A lower bound from overlapping impurity models for a C₁₃H₁₃ cation with one hexagon in the Hubbard model

The neutral parent is C₁₃H₁₃, with the SMILES [CH2]C=Cc1c(C=C)cccc1C=C. Its 13 carbons, numbered in that order, have one π orbital each, and the 13 bonds are 1–2–…–7, 8–9–10–11–12–13, 4–11 and 5–8. The Hamiltonian is H = −t Σ hᵢⱼ + U Σ nᵢ↑nᵢ↓, where hᵢⱼ = Σσ (c†ᵢσ cⱼσ + h.c.) hops along a bond. Here t = 1 and U = 4, so energies are in units of t.

We bound E₀, the lowest energy of this finite lattice model with 12 π electrons, by writing H as small impurity models plus free electrons.

Bounds are rounded outwards (lower ones down, upper ones up). Gaps and their percentages come from the printed numbers.

The Hückel levels are ±2.331, ±1.618, ±1.556, ±1.216, ±0.818, ±0.618 and 0, so 12 free electrons close a shell below a gap of 0.618. The best determinant found, which breaks spin symmetry with |n↑ − n↓| up to 0.86, gives −6.920 and a matrix-product state of bond dimension 320 gives E₀ ≤ −8.775. The difference, 1.855, serves as the correlation energy.

Let P be the spin-summed density matrix of free electrons at a temperature τ. For τ = 1, the best of seven tried for single atoms, the chemical potential is −0.23 and the occupations, each rounded from its full value, are 1.78, 1.60, 1.58, 1.46, 1.29, 1.19, 0.89, 0.60, 0.52, 0.38, 0.29, 0.27 and 0.14. In P, atom i is tied to just one other orbital, its bath fᵢ ∝ Σ Pᵢⱼcⱼ over j ≠ i. Since 4n↑n↓ = 2(n − 1)² + 2(n − 1), we take from H, for each atom, the two-orbital piece 2(nᵢ − 1)² − vΣσ(c†ᵢσfᵢσ + h.c.) + a(nᵢ − 1) + b(Σσ f†ᵢσfᵢσ − 1), with fᵢ normalized. What remains has no interaction, and the lowest energies of all the parts add up to a lower bound, although the fᵢ overlap. A piece's lowest energy is taken over all electron numbers. Below, fᵢ is row i of 100P, rounded and without its smallest entries, for the first of the equivalent atoms; v, a and b are tuned; and the slack is the piece's mean in the symmetry-averaged trial state less its bound.

atoms | fᵢ ∝ | v | a | b | energy ≥ | slack
1 | 43c₂ − 3c₄ + 2c₃ | 0.44 | 0.83 | 0.23 | −0.3569 | 0.079
2 | 43c₁ + 40c₃ − 2c₅ − 2c₁₁ | 0.67 | 0.69 | 0.27 | −0.6855 | 0.113
3 | 40c₂ + 38c₄ + 2c₁ − 2c₆ − 2c₈ − 2c₁₀ − 2c₁₂ | 0.57 | 0.88 | 0.25 | −0.5442 | 0.167
4 | 38c₃ + 36c₅ + 36c₁₁ − 5c₉ − 3c₁ − 2c₇ − 2c₁₃ | 0.66 | 0.88 | 0.32 | −0.6799 | 0.153
5, 11 | 38c₆ + 38c₈ + 36c₄ − 5c₁₀ − 2c₂ + 2c₇ − 2c₁₂ | 0.69 | 0.79 | 0.31 | −0.7221 | 0.179
6, 12 | 43c₇ + 38c₅ − 2c₃ − 2c₉ − 2c₁₁ | 0.62 | 0.74 | 0.28 | −0.6085 | 0.110
7, 13 | 43c₆ − 3c₈ − 2c₄ + 2c₅ | 0.45 | 0.83 | 0.23 | −0.3659 | 0.062
8, 10 | 41c₉ + 38c₅ − 5c₁₁ − 3c₇ − 2c₃ | 0.56 | 0.89 | 0.3 | −0.5254 | 0.124
9 | 41c₈ + 41c₁₀ − 5c₄ − 2c₆ − 2c₁₂ | 0.6 | 0.74 | 0.16 | −0.5863 | 0.138

The 13 pieces add up to at least −7.2966. H's one-body matrix less theirs has eigenvalues e = −1.980, −1.386, −1.341, −1.120, −0.979, −0.944 (twice), −0.943, −0.941, −0.936, −0.930, −0.852 and −0.694, and the remainder is Σ e(n − 1) over those orbitals, plus (U/2)(12 − 13) = −2. With 12 electrons Σ e(n − 1) is at least −1.510, so E₀ ≥ −2 − 1.51 − 7.2966 = −10.8066. The 13 pieces' slacks add up to 1.600, which is 79% of the 2.0316 between this and the upper bound. The pieces take so much hopping that the gap at the Fermi level shrinks from 0.618 to almost nothing in the remainder.

With P unrounded, τ sets how far the baths reach. A piece can also be a bond with its baths (orthogonalized to it and each other), any one-body terms and tuned shares of U. Each bound is found and verified in about 0.2 s for atoms and 0.7 s for bonds, and gaps are shares of the correlation energy.

τ | neighbours' share of Σ Pᵢⱼ², i ≠ j | E₀ ≥ from 13 atoms | gap | E₀ ≥ from 13 bonds | gap
0.1 | 86% | −11.788 | 162% | −10.105 | 72%
0.2 | 90% | −11.523 | 148% | −10.046 | 69%
0.3 | 93% | −11.301 | 136% | −9.961 | 64%
0.5 | 96% | −10.979 | 119% | −9.756 | 53%
0.7 | 98% | −10.828 | 111% | −9.627 | 46%
1 | 99% | −10.773 | 108% | −9.559 | 42%
2 | 99.9% | −10.852 | 112% | −9.672 | 48%

At τ = 1, the 16 connected triples with their baths (up to six orbitals, 33 s) give E₀ ≥ −9.242, a gap of 25%. Without baths, the bounds and gaps are −16.313 (406%) for atoms, −13.076 (232%) for bonds, −10.664 (102%) for triples and −9.876 (59%) for connected sets of four. At best, −9.242 ≤ E₀ ≤ −8.775. At other U, the best of those temperatures give:

U | best determinant | E₀ ≤ | τ | E₀ ≥ from atoms | gap | τ | E₀ ≥ from bonds | gap
0.5 | −14.912 | −14.972 | 0.1 | −15.064 | 153% | 0.1 | −15.003 | 52%
1 | −13.516 | −13.755 | 0.1 | −14.086 | 138% | 0.1 | −13.863 | 45%
2 | −10.730 | −11.677 | 0.5 | −12.707 | 109% | 0.5 | −12.069 | 41%
8 | −4.251 | −6.019 | 2 | −8.871 | 161% | 2 | −7.303 | 73%